The saturation field of the two-orbital Kanamori model on the chain

Spin-½ electrons move on an infinite one-dimensional lattice. Each site i also has a second orbital, labelled i′. The bonds are j–(j+1). Each site has two bonds.

  H = Σ_bonds [−t T_ij − t′ T_i′j′] + Σ_sites [U d_i + U₂ d_i′ + U′ n_i n_i′ − J_H(2 S_i·S_i′ + (1/2) n_i n_i′ − P_ii′)],

with T_ij = Σ_σ (c†_iσ c_jσ + h.c.), n_i = n_i↑ + n_i↓, d_i = n_i↑ n_i↓, S_i the spin at i and P_ij = c†_i↑ c†_i↓ c_j↓ c_j↑ + h.c. Here t = 1, t′ = 0.2, U = 8, U₂ = 8, U′ = 4 and J_H = 2. There are n = 2 electrons per site. A field adds −ω times the total Sᶻ. What is the least ω = ω_c at which the state with all spins up is a ground state?

Bounds are rounded outwards (lower ones down, upper ones up), and Lanczos's values of Δ up. Percentages come from the printed bounds.

A lower bound on ω_c. The polarized state cannot hop, and is an eigenstate of H with energy 2 per site. If one flipped spin changes H by Δ, a dilute gas of them wins for ω < −Δ. Apply S⁻_i + S⁻_i′, summed over the cells R with phase exp(ikR) at k = π. Lanczos's recursion from this state has the diagonal elements 0, 10, 4282/601, ≈8.4988, ≈9.8114 and squared couplings 4.16, 2404/325, ≈11.728, ≈4.9612. Numbers marked ≈ are rounded from exact fractions, which the later steps use. Two vectors give Δ = 5 − √(25 + 4.16) ≤ −0.4000, and further ones −0.4396, −0.4488 and −0.4495.
A larger basis has every configuration, up to translation, that H reaches in a few steps from a flip within one site. With 100 of them, the lowest Δ is about 0.000 at k = 0, −0.028 at π/6, −0.106 at π/3, −0.217 at π/2, −0.331 at 2π/3, −0.417 at 5π/6 and −0.450 at π. At k = π the proved bounds are:
steps | configurations | ω_c is at least
1 | 12 | 0.4323
2 | 20 | 0.4488
3 | 28 | 0.4495
Going on to 100 configurations adds nothing at this precision.
The flip can also fall apart. A hole at k = π changes H by at most −4.0000, and a distant down electron at k = 0 by at most 10.0000, which together prove nothing.

An upper bound. Spread the terms of one cell of H − ωSᶻ − μ Σ (n_i + n_i′) over equivalent places in a cluster operator h. The whole is then a positive sum of symmetric copies of h, so if all spins up is lowest in each, it is an exact ground state. The table has the least ω for which this was proved, with each type of term's total shared equally and with the shares optimized.
row | sites | bonds | equal weights | optimized | excess over 0.4495 | seconds
(a) | 0 1 | 1 | 0.886 | 0.886 | 97% | <0.1
(b) | 0 1 2 | 2 | 0.773 | 0.536 | 19% | 2
(c) | 0 1 2 3 | 3 | 0.699 | 0.467 | 3.9% | 26

Row (a), with sites numbered from 1 as listed, has bonds 12. At ω = 0.89 and μ = 10.425, take
  h = −T_12 − 0.2 T_1′2′ + 2(P_11′ + P_22′)/2 − 4(S_1·S_1′ + S_2·S_2′)/2 + 8(d_1 + d_2)/2 + 8(d_1′ + d_2′)/2 + 3(n_1 n_1′ + n_2 n_2′)/2 − 10.425(n_1 + n_2)/2 − 10.425(n_1′ + n_2′)/2 − 0.89(Sᶻ_1 + Sᶻ_2)/2 − 0.89(Sᶻ_1′ + Sᶻ_2′)/2.
All spins up has −19.74. With Sᶻ lower by ½, 1, 3/2, … the lowest levels exceed that by about 0.01, 0.002, 0.46, 0.30, 0.90, 0.89, 1.35, 1.78. So ω_c ≤ 0.89. The table's 0.886 has a separate certificate, not shown, with less rounded coefficients.

Row (b) has bonds 12 23. At ω = 0.54 and μ = 7.294, take
  h = −(T_12 + T_23)/2 − 0.2(T_1′2′ + T_2′3′)/2 + 2 P_22′ + 0.011(S_1·S_1′ + S_3·S_3′)/2 − 4.011 S_2·S_2′ + 1.538(d_1 + d_3)/2 + 6.462 d_2 + 0.444(d_1′ + d_3′)/2 + 7.556 d_2′ + 1.057(n_1 n_1′ + n_3 n_3′)/2 + 1.943 n_2 n_2′ − 2.022(n_1 + n_3)/2 − 5.272 n_2 − 1.46(n_1′ + n_3′)/2 − 5.834 n_2′ − 0.473(Sᶻ_1 + Sᶻ_3)/2 − 0.067 Sᶻ_2 − 0.018(Sᶻ_1′ + Sᶻ_3′)/2 − 0.522 Sᶻ_2′.
All spins up has −13.128. The levels exceed that by about 0.02, 0.002, 0.002, 0.004, 0.01, 0.01, 0.21, 0.20, 0.58, 0.58, 1.09, 1.08. So ω_c ≤ 0.54. The table's 0.536 has a separate certificate.

Row (c) has bonds 12 23 34. At ω = 0.47 and μ = 6.981, take
  h = −0.5(T_12 + T_34)/2 − 0.5 T_23 − 0.1(T_1′2′ + T_3′4′)/2 − 0.1 T_2′3′ + 2(P_22′ + P_33′)/2 + 0.006(S_1·S_1′ + S_4·S_4′)/2 − 4.006(S_2·S_2′ + S_3·S_3′)/2 + 0.178(d_1 + d_4)/2 + 7.822(d_2 + d_3)/2 + 0.012(d_1′ + d_4′)/2 + 7.988(d_2′ + d_3′)/2 + 0.128(n_1 n_1′ + n_4 n_4′)/2 + 2.872(n_2 n_2′ + n_3 n_3′)/2 − 0.208(n_1 + n_4)/2 − 6.773(n_2 + n_3)/2 − 0.13(n_1′ + n_4′)/2 − 6.851(n_2′ + n_3′)/2 − 0.208(Sᶻ_1 + Sᶻ_4)/2 − 0.262(Sᶻ_2 + Sᶻ_3)/2 − 0.009(Sᶻ_1′ + Sᶻ_4′)/2 − 0.461(Sᶻ_2′ + Sᶻ_3′)/2.
All spins up has −12.432. The levels exceed that by about 0.002, 0.0008, 0.002, 0.002, 0.004, 0.005, 0.05, 0.06, 0.17, 0.18, 0.33, 0.36, 0.58, 0.62, 0.89, 0.94. So ω_c ≤ 0.47. The table's 0.467 has a separate certificate.

Row (c) is best, and equal weights reach only 0.699. Result: 0.4495 ≤ ω_c ≤ 0.467. So no larger complex can lie more than 0.0175 per flip below the best of the trial states. The upper bound comes from the separate certificate for row (c).